Ground state of 22 particles with the Yukawa repulsion exp(−2r)/r on a ring torus

22 identical classical particles lie on the torus (ρ − 2)² + z² = 1 (ρ is the distance from the z axis). Each of the 231 pairs adds v = exp(−2r)/r, with r the straight-line distance. Enclose the lowest energy E₀ over all configurations.

Bounds are rounded outwards (lower ones down, upper ones up). Gaps come from the printed bounds.

The tangent in r² at r = 4.34 gives v ≥ 0.00022868 − 1.0063×10⁻⁵r² (rounded outwards). All points lie in a ball of squared radius 9, so Σ_pairs r² ≤ 4356, and E₀ ≥ 0.008. A regular 22-gon at ρ = 3 has the distances 0.854, 1.69, 2.492, 3.244, 3.929, 4.534, 5.048, 5.458, 5.757, 5.939, 6. Unrounded, they give v = 0.2123, 0.02013, 0.002744, 0.0004692, 9.837×10⁻⁵, 2.540×10⁻⁵, 8.179×10⁻⁶, 3.330×10⁻⁶, 1.735×10⁻⁶, 1.169×10⁻⁶, 1.024×10⁻⁶, so E₀ ≤ 5.19.

The best of 600 numerical descents (point group C2), with its particles grouped by place on the meridian, and with distances and energies from the unrounded positions:
particles | ρ | z | azimuths φ (°) | nearest r | Σv within
2 | 1.33 to 1.34 | 0.74 to 0.75 | 80 264 | 1.78 to 1.79 | 0.0018
18 | 1.99 to 3 | −1 to 1 | 0 14 43 50 77 103 112 142 150 176 204 211 240 254 275 303 311 338 | 1.75 to 1.79 | 0.5537
2 | 1.33 to 1.34 | −0.75 to −0.74 | 174 350 | 1.78 to 1.79 | 0.0018
Pairs between rows add 0.1511 (1 with 2), 0.0138 (1 with 3), 0.1511 (2 with 3). The total, verified and rounded up, gives E₀ ≤ 0.8733.

Let K(x, x′) = Σ_m K_m(s, s′) cos m(φ − φ′), s being the place on the meridian. If each K_m is a positive semidefinite form in a few functions of s, then Σ_ij K, with i = j included, is a sum of squares. Subtracting it and sharing the one-body terms among the pairs gives E₀ ≥ 231 min [v − 2K(x, x′) + W(x) + W(x′)] with W = −K(x, x)/21. With functions adapted to the trial configuration above, a semidefinite program picks K at sampled positions, and the minimum is then bounded rigorously on small cells that cover all positions. Its dual, the relaxed optimum, is a pair distribution that no configuration need have. The table gives its (uncertified) particle count and mean z in zones cut midway between the rows above. Gaps are relative to 22a|v′(a)| = 1.67, with a = 1.76 the median nearest distance.
functions for m = 0, 1, … | relaxed optimum | lower bound | gap | seconds
4 3 1 1 | 0.64 at 0.69, 20.58 at ≈0, 0.78 at −0.53 | 0.283 | 35% | 4.1
6 3 3 2 1 1 | 2.08 at 0.84, 18.36 at −0.03, 1.56 at −0.76 | 0.582 | 17% | 5.0
8 5 5 4 3 2 2 1 | 2.08 at 0.75, 17.68 at 0.01, 2.24 at −0.78 | 0.8118 | 3.7% | 5.5
10 9 7 7 6 5 4 3 2 2 1 | 1.8 at 0.71, 18.42 at ≈0, 1.78 at −0.7 | 0.8610 | 0.74% | 12
12 11 11 11 9 9 7 6 5 4 3 3 2 1 1 | 2.04 at 0.73, 17.94 at ≈0, 2.02 at −0.73 | 0.8678 | 0.33% | 23

Of the best kernel's gap of 0.0055 (with shares from unrounded values), 14% is the trial's Σ_ij K, led by m = 0 (5%). Passing from sampled positions to whole cells loses 34%, and the rest is pairs above the minimum.

In all, 0.8678 ≤ E₀ ≤ 0.8733, a gap of 0.33% against the tangent's 52%.